Building a superpotential for the Pöschl–Teller well in two dimensions, one function at a time

In the continuum in two dimensions, H = −∇² + V(r) (ħ = 1, mass ½), with V(r) = −12 sech²(r). Bound the lowest level E with m = 0 and with |m| = 1 by factorizing H. Errors are relative to the binding energy.

Bounds are rounded outwards (lower ones down, upper ones up). Errors come from the printed numbers, unless stated otherwise.

For m = 0 and any φ(r), let A = d/dr − 1/(2r) + φ. On reduced radial functions H = A†A + L, where L = V + φ′ + φ/r − φ², so E ≥ inf L (Barta), as A†A ≥ 0. If the solution of Au = 0 has a finite norm and energy, it gives the upper bound ⟨L⟩. Maximizing inf L is a convex problem. Of 27 candidate terms, each step adds the one that does best and can be rounded and proved in interval arithmetic, with near ties going to the shorter formula. A few of the others, picked by rank, are compared with it, using unrounded and uncertified optima. The tables give each step's bounds, L at a few radii, and the time to round and prove the lower bound. Errors are measured from the middle of the node count's interval.

1. Alone, r e^(−0.25r²) leaves an error of 2.9%. Using r e^(−0.5r) instead would make it 1.3 times as large, and using r/(4 + r²) instead would make it 1.9 times as large. With φ = 2.75r e^(−0.25r²), L = −12 sech²(r) + 5.5e^(−0.25r²) − 1.375r²e^(−0.25r²) − 7.5625r²e^(−0.5r²) ≥ −6.51, tightest at r ≈ 0 and 1.2.
2. Adding r/√(1 + r²) removes 93% of the error. That gain would be 90% as large with r/(1 + r²), 48% with a constant and under 1% with 1/r. With φ = 1.5r e^(−0.25r²) + 1.338r/√(1 + r²), L = 2.676/√(1 + r²) − 1.790244r²/(1 + r²) − 1.338r²/(1 + r²)^(3/2) − 12 sech²(r) + 3e^(−0.25r²) − 0.75r²e^(−0.25r²) − 4.014r²e^(−0.25r²)/√(1 + r²) − 2.25r²e^(−0.5r²) ≥ −6.34, tightest at r ≈ 0.43 and 1.0. Here u = √r exp(3e^(−0.25r²) − 1.338√(1 + r²)).
3. Adding r/√(0.25 + r²) removes 35% of the error. That gain would be 84% as large with r e^(−4r²), under 1% with 1/√r and under 1% with a constant. With φ = 1.3r e^(−0.25r²) + 1.613r/√(1 + r²) − 0.0403r/√(0.25 + r²), φ′ = 0.65(2 − r²)e^(−0.25r²) + 1.613/(1 + r²)^(3/2) − 0.0806/(1 + 4r²)^(3/2) and L ≥ −6.3353, tightest at r ≈ 0, 0.51 and 1.0.
4. Adding r/(0.25 + r²) removes 75% of the error. That gain would be 69% as large with r e^(−0.5r). With φ = 0.64r e^(−0.25r²) + 2.87r/√(1 + r²) − 0.533r/√(0.25 + r²) + 0.09842r/(0.25 + r²), φ′ = 0.32(2 − r²)e^(−0.25r²) + 2.87/(1 + r²)^(3/2) − 1.066/(1 + 4r²)^(3/2) − 0.39368(1 + 2r)(2r − 1)/(1 + 4r²)² and L ≥ −6.3289, tightest at r ≈ 0.25, 0.63 and 1.3.

A validated node count gives −6.3267481 < E < −6.3267480.
step | lower | error | upper | error | L(0.04) | L(0.26) | L(0.54) | L(0.93) | L(2) | time
1 | −6.51 | 2.9% | u ∉ L² | – | −6.50 | −6.40 | −6.25 | −6.37 | −4.94 | 30 ms
2 | −6.34 | 0.21% | −6.3254 | 0.021% | −6.324 | −6.335 | −6.338 | −6.337 | −5.422 | 70 ms
3 | −6.3353 | 0.14% | −6.32595 | 0.013% | −6.3350 | −6.3331 | −6.3351 | −6.3344 | −5.573 | 0.2 s
4 | −6.3289 | 0.034% | −6.326718 | 0.00047% | −6.3250 | −6.3288 | −6.3283 | −6.3251 | −6.169 | 0.3 s

Refitting without one term multiplies the final unrounded error by 170 (r e^(−0.25r²)), 9.9 (r/√(1 + r²)), 4.6 (r/√(0.25 + r²)) and 4.2 (r/(0.25 + r²)). At step 4 the dual optimum (uncertified), the lowest-energy distribution that these terms can't rule out, puts probabilities 0.332, 0.539 and 0.129 at r ≈ 0.238, 0.635 and 1.33. Its ⟨r⟩ ≈ 0.593 and ⟨V⟩ ≈ −8.57 compare with the true 0.588 and −8.58.

For |m| = 1, L = V + φ′ + 3φ/r − φ².

1. Alone, r e^(−0.5r) leaves an error of 13%. Using r e^(−0.25r²) instead would make it 1.6 times as large, and using r/(4 + r²) instead would make it 3.1 times as large. With φ = 2.88r e^(−0.5r), L = 11.52e^(−0.5r) − 1.44r e^(−0.5r) − 8.2944r²e^(−r) − 12 sech²(r) ≥ −2.31, tightest at r ≈ 0.55 and 2.6.
2. Adding r/√(25 + r²) removes 68% of the error. That gain would be 99% as large with r e^(−0.2r). With φ = 3.4r e^(−0.5r) − 1.27r/√(25 + r²), L = −5.08/√(25 + r²) + 13.6e^(−0.5r) − 1.7r e^(−0.5r) − 1.6129r²/(25 + r²) + 8.636r²e^(−0.5r)/√(25 + r²) + 1.27r²/(25 + r²)^(3/2) − 11.56r²e^(−r) − 12 sech²(r) ≥ −2.135, tightest at r ≈ 0.77 and 1.9.
3. Adding r e^(−4r²) removes 74% of the error. That gain would be 39% as large with r e^(−5r). With φ = 3.423r e^(−0.5r) − 1.407r/√(25 + r²) − 0.297r e^(−4r²), φ′ = 1.7115(2 − r)e^(−0.5r) − 35.175/(25 + r²)^(3/2) + 0.297(8r² − 1)e^(−4r²) and L ≥ −2.073, tightest at r ≈ 0.50, 0.84, 1.8 and 24.

A validated node count gives −2.0512 < E < −2.0511.
step | lower | error | upper | error | L(0.2) | L(0.62) | L(1) | L(1.6) | L(3) | time
1 | −2.31 | 13% | u ∉ L² | – | −1.64 | −2.28 | −1.98 | −1.95 | −2.23 | 30 ms
2 | −2.135 | 4.1% | u ∉ L² | – | −0.868 | −2.089 | −2.096 | −2.095 | −1.668 | 80 ms
3 | −2.073 | 1.1% | u ∉ L² | – | −1.772 | −2.069 | −2.066 | −2.061 | −1.567 | 0.2 s

At step 3 the dual optimum (uncertified), the lowest-energy distribution that these terms can't rule out, puts probabilities 0.2693, 0.3055, 0.4077 and 0.0175 at r ≈ 0.503, 0.836, 1.85 and 25.4. Its ⟨r⟩ ≈ 1.59 and ⟨V⟩ ≈ −4.95 compare with the true 1.09 and −5.10.